Saturation field of competing exchange on the J₁–J₂ pyrochlore lattice, J = (−1, 0.4)

Spins 1/2 sit on the infinite J₁–J₂ pyrochlore lattice. Its 3D cell has four sites (A1 to A4), and A2(0,0,1) is A2 shifted by (0,0,1) cells. Each cell's 36 bonds form two symmetry classes:
class 1, J₁ = −1: A1–A2, A1–A2(0,0,1), A1–A3, A1–A3(1,0,0), A1–A4, A1–A4(0,1,0), A2–A3(1,0,0), A2–A3(0,0,−1), A2–A4(0,1,0), A2–A4(0,0,−1), A3–A4, A3–A4(−1,1,0) (first neighbours, making a connected net)
class 2, J₂ = 0.4: A1–A2(−1,0,0), A1–A2(0,−1,0), A1–A2(1,0,1), A1–A2(0,1,1), A1–A3(0,1,0), A1–A3(0,0,−1), A1–A3(1,−1,0), A1–A3(1,0,1), A1–A4(1,0,0), A1–A4(0,0,−1), A1–A4(−1,1,0), A1–A4(0,1,1), A2–A3, A2–A3(0,1,0), A2–A3(1,0,−1), A2–A3(1,−1,−1), A2–A4, A2–A4(1,0,0), A2–A4(0,1,−1), A2–A4(−1,1,−1), A3–A4(−1,0,0), A3–A4(0,1,0), A3–A4(−1,0,−1), A3–A4(0,1,1) (second neighbours, making a connected net)
H = Σ J Sᵢ·Sⱼ − h Σ Sᶻᵢ counts each bond once, with ħ = 1. Bound h*, the least h at which the fully polarized state is a ground state.

Bounds, including the single magnon's threshold, are rounded outwards (lower ones down, upper ones up), and a tiny safety margin can shift even round values. Gaps and percentages come from the printed bounds, but the figure after “at least” is the exact difference, rounded down.

Let p₁, p₂ average the singlet projector Π = 1/4 − S·S by class, and n average ν = 1/2 − Sᶻ. A cell's energy exceeds the polarized state's by 12p₁ − 9.6 p₂ + 4hn. Since 0 ≤ Πᵢⱼ ≤ νᵢ + νⱼ, and the antiferromagnetic couplings sum to 4.8 at A1, h* ≤ 4.8.

Give a magnon, or one flipped spin, the amplitudes u = 1, 0, 1, 1 on A1, A2, A3, A4, changing sign with each step along the third axis. A bond's Π is then (Δu)²/2, and by class Σ(Δu)² is 6 × 1² = 6 and 12 × 1² + 6 × 2² = 36. So h* ≥ (−6 + 0.4 × 36)/(2 × 3) = 7/5 = 1.4.

Each of these optimized states lies below the polarized one for h under its entry, by interval arithmetic.
state | h* ≥
one magnon, with Bloch phases (0°, 74°, 155°) per cell | 1.408
two magnons over 3000 nearby relative positions, with Bloch phases (0°, 0°, 0°) per cell | 1.443
16 unentangled spins, repeated by (1,0,2) (1,0,0) (1,−2,0), with n = 0.04 | 1.327
one 16-site cluster, repeated by (1,0,2) (1,0,0) (1,−2,0), with n = 0.05 | 1.327
one 16-site cluster joined by four 4-site gates, repeated by (1,0,2) (1,0,0) (1,−2,0), with n = 0.05 | 1.327
A search for compact bound states of three or four magnons found none that beats one magnon.

Spread the coefficients of 12p₁ − 9.6 p₂ + 4hn over a cluster to make an operator W, perhaps with added terms whose weights cancel over equivalent places. If W ≥ 0, then summing its symmetry copies shows that no state lies below the polarized one, so h* ≤ h. Here are six of 50 clusters tried with tuned weights, each the best trade-off of bound and simplicity in its size range, except V, picked as a weaker contrast:
I, a triangle with two of its 33 neighbours: A1, A2, A4, A2(0,−1,0), A4(0,0,−1)
II, a triangle with four of its 33 neighbours: A1, A2, A4, A2(0,−1,0), A4(0,0,−1), A3(0,0,−1), A3(1,−1,0)
III, a triangle with five of its 33 neighbours: A1, A2, A4, A1(0,−1,−1), A2(0,−1,0), A4(0,0,−1), A3, A3(1,0,0)
IV, a square with eight of its 42 neighbours: A1, A2, A1(−1,0,−1), A2(−1,0,0), A3, A3(0,0,−1), A3(0,1,0), A3(0,−1,−1), A4, A4(0,0,−1), A4(−1,1,0), A4(−1,1,−1)
V, a class-1 triangle with nine of its 31 neighbours: A1, A2, A4(0,1,0), A3, A3(0,1,0), A3(0,0,−1), A2(−1,0,0), A1(−1,1,0), A1(−1,0,−1), A2(−1,1,0), A4(−1,1,0), A4(−1,1,−1)
VI, a class-1 bond with ten of its 26 neighbours and two further sites: A1, A2, A3(1,0,0), A4(0,1,0), A3, A4, A3(0,0,−1), A4(0,0,−1), A3(0,−1,−1), A4(−1,0,−1), A2(−1,0,0), A2(0,−1,0), A1(−1,0,−1), A1(0,−1,−1)
The table has the best h at which a search by Newton's method certified each, to 0.001, with the number of free weights in brackets.
cluster | sites | equal weights | tuned weights | added pair terms | added three-site terms | gap relative to 1.443 | seconds
I | 5 | 3.461 | 2.339 (5) | 2.292 (11) | 2.164 (24) | 50% | 0.8
II | 7 | 4.732 | 2.178 (9) | 2.100 (23) | 2.062 (60) | 43% | 4
III | 8 | 2.434 | 2.105 (13) | 2.101 (35) | 2.101 (107) | 46% | 3
IV | 12 | 3.196 | 1.937 (11) | 1.852 (37) | not run | 28% | 18
V | 12 | 2.102 | 1.946 (1) | 1.946 (3) | not run | 35% | 4
VI | 14 | 2.283 | 1.879 (18) | 1.812 (60) | not run | 26% | 49

At h = 1.94, number the sites of IV from 1 to 12 and share out these weights evenly:
Π, class 1, total 12: 3.95 over 1–2, 3–4; 6.06 over 1–5, 2–6, 3–6, 4–5; 1.7 over 1–9, 2–10, 3–12, 4–11; 0.29 over 5–9, 5–11, 6–10, 6–12
Π, class 2, total −9.6: −1.47 over 1–4, 2–3; −2.45 over 1–6, 2–5, 3–5, 4–6; −1.26 over 1–7, 2–7, 3–8, 4–8; −1.45 over 1–10, 2–9, 3–11, 4–12; −1.74 over 1–11, 2–12, 3–10, 4–9; −1.23 over 7–11, 7–12, 8–9, 8–10
ν, total 7.76: 3.51 over 1, 2, 3, 4; 0.35 over 5, 6; 1.66 over 7, 8; 2.24 over 9, 10, 11, 12
With 1 to 6 flipped spins, W's lowest levels are 0.0017, 0.0014, 0.095, 0.25, 0.58, 1.0, and no other sector of flipped spins goes below the least of them. Interval Cholesky factorization proves W ≥ 0.0014 outside the polarized state, where it vanishes, so h* ≤ 1.94. The table's 1.937 comes from a separate certificate at that h, with the weights tuned to seven decimals.

The best upper bound is the table's entry for VI with added pair terms, whose certificate isn't printed. So 1.443 ≤ h* ≤ 1.812. Cluster VI closes 89% of the distance from 4.8 to 1.443. The softest single magnon found would put the threshold at 1.408, which the state of two magnons proves too low by at least 0.034.